Local energies of the spin-1 Heisenberg two-leg ladder with rhombic anisotropy

Each cell n ∈ ℤ has spins aₙ and bₙ of length 1 (ħ = 1), and

H = Σₙ [aₙ·aₙ₊₁ + bₙ·bₙ₊₁ + 0.5 aₙ·bₙ − 0.1 [(aˣₙ)² − (aʸₙ)² + (bˣₙ)² − (bʸₙ)²]].

Bound the ground-state energy per cell, e, by Barta's inequality with Jastrow functions.

Bounds are rounded outwards (lower ones down, upper ones and ⟨H⟩ up), but a fraction's decimal after ≈ is rounded to the nearest. Gaps come from the printed bounds.

Turning a₁, b₂, a₃, b₄, … by π about z leaves no positive off-diagonal element. The ground state is then nonnegative, so for any ψ > 0, e is an average of the local energy Hψ/ψ per cell over configurations, and at least its minimum. For spins of length s and z component m, put ψ = φ Π √binomial(2s, s + m). A step from m to m ± 1 then contributes s ∓ m in place of a square root. A pattern lists the sites in the order a₁, b₁, a₂, … and repeats. In patterns, +, 0 and − are m = 1, 0 and −1.

For φ = 1 the local energy is 2.3 on ++, −0.6 on +0, 0.3 on +−, −2.5 on 00, −5.7 on ++−−, −5.15 on +0−+ and −7.7 on +−−+, and a search of all patterns finds nothing lower than −7.7.

For φ = Πₙ u^((aᶻₙ)² + (bᶻₙ)²), lowering aᶻₙ and raising aᶻₙ₊₁ multiplies φ by u^(−2aᶻₙ + 2aᶻₙ₊₁ + 2); lowering bᶻₙ and raising bᶻₙ₊₁, by u^(−2bᶻₙ + 2bᶻₙ₊₁ + 2); lowering aᶻₙ and raising bᶻₙ, by u^(−2aᶻₙ + 2bᶻₙ + 2); lowering aᶻₙ twice, by 1; lowering bᶻₙ twice, by 1 (with the values before the move).

pattern | local energy | at u = 7/5
++ | 2.3 | 2.3000
+0 | 0.4 − u² | −1.5600
+− | 1.3 − u⁻² | 0.7898
00 | −2.5u² | −4.9000
+0−0 | −1.6 − 2u⁻² − u² | −4.5804
+−−+ | −2.7 − 5u⁻² | −5.2510

Each piece of the local energy depends on at most three consecutive spins, so a configuration is a path through overlapping words, and the lowest is a cycle. The table shows a few, including the lowest from a search of them all, the pattern +−−+, so e ≥ −2573/490 ≈ −5.2510.

For φ = Πₙ u^((aᶻₙ)² + (bᶻₙ)²) v^(aᶻₙbᶻₙ) w^(bᶻₙaᶻₙ₊₁), lowering aᶻₙ and raising aᶻₙ₊₁ multiplies φ by u^(−2aᶻₙ + 2aᶻₙ₊₁ + 2) v^(−bᶻₙ + bᶻₙ₊₁) w^(−bᶻₙ₋₁ + bᶻₙ); lowering bᶻₙ and raising bᶻₙ₊₁, by u^(−2bᶻₙ + 2bᶻₙ₊₁ + 2) v^(−aᶻₙ + aᶻₙ₊₁) w^(−aᶻₙ₊₁ + aᶻₙ₊₂); lowering aᶻₙ and raising bᶻₙ, by u^(−2aᶻₙ + 2bᶻₙ + 2) v^(aᶻₙ − bᶻₙ − 1) w^(−bᶻₙ₋₁ + aᶻₙ₊₁); lowering aᶻₙ twice, by v^(−2bᶻₙ) w^(−2bᶻₙ₋₁); lowering bᶻₙ twice, by v^(−2aᶻₙ) w^(−2aᶻₙ₊₁).

pattern | local energy | at u = 11/8, v = 6/5, w = 11/8
++ | 2.5 − 0.2v⁻²w⁻² | 2.4265
+0 | 0.9 − 0.5w − u² | −1.6781
+− | 1.5 − u⁻²vw² − 0.2v²w² | −0.2445
00 | −0.5u²v⁻¹ − 2u² | −4.5690
++−− | −1.5 − 4u⁻²v⁻²w² − 0.2v⁻²w² | −4.5404
+−−+ | −2.5 − u⁻²vw⁻² − 4u⁻²v²w⁻² − 0.2v²w⁻² | −4.5995

With words of five spins, the search finds no cycle below the pattern +−−+, so e ≥ −4.5995.

A matrix-product state of bond dimension 32 gives e ≤ −3.190. Each row below optimizes one factor for every product of z components of its type and of even degree. Distances count places in the order above. The factors printed above were simplified, so a row of the same type can do better. A gap is the distance to −3.190 as a fraction of |e| ≈ 3.190.

products | factors | e ≥ | gap | some lowest patterns | ⟨H⟩ in ψ | time
one site | 2 | −5.135 | 61% | 00, +−−+ | −2.336 | 0.01 s
pairs, distance ≤ 1 | 4 | −4.571 | 43% | 00, ++−−, +−−+ | −1.781 | 0.02 s
pairs, distance ≤ 2 | 6 | −3.609 | 13% | 00, +−−+, ++0+−−0− | −3.089 | 0.07 s
pairs, distance ≤ 3 | 8 | −3.570 | 12% | 00, ++−−, +−−+ | −3.092 | 0.5 s
degree ≤ 4, distance ≤ 1 | 6 | −4.533 | 42% | 00, ++−−, +0−0 | −1.779 | 0.03 s
degree ≤ 4, distance ≤ 2 | 16 | −3.541 | 11% | 00, ++−−, +0−0 | −3.088 | 0.2 s

So local energies and that state give −3.541 ≤ e ≤ −3.190. The lower bound comes from the optimized factors of the row “degree ≤ 4, distance ≤ 2”, by a separate certificate that is not printed. For comparison, locally translation-invariant density matrices on five spins give e ≥ −3.702 (0.4 s), a gap of 0.512, which is 1.5 times wider than the 0.351 of local energies.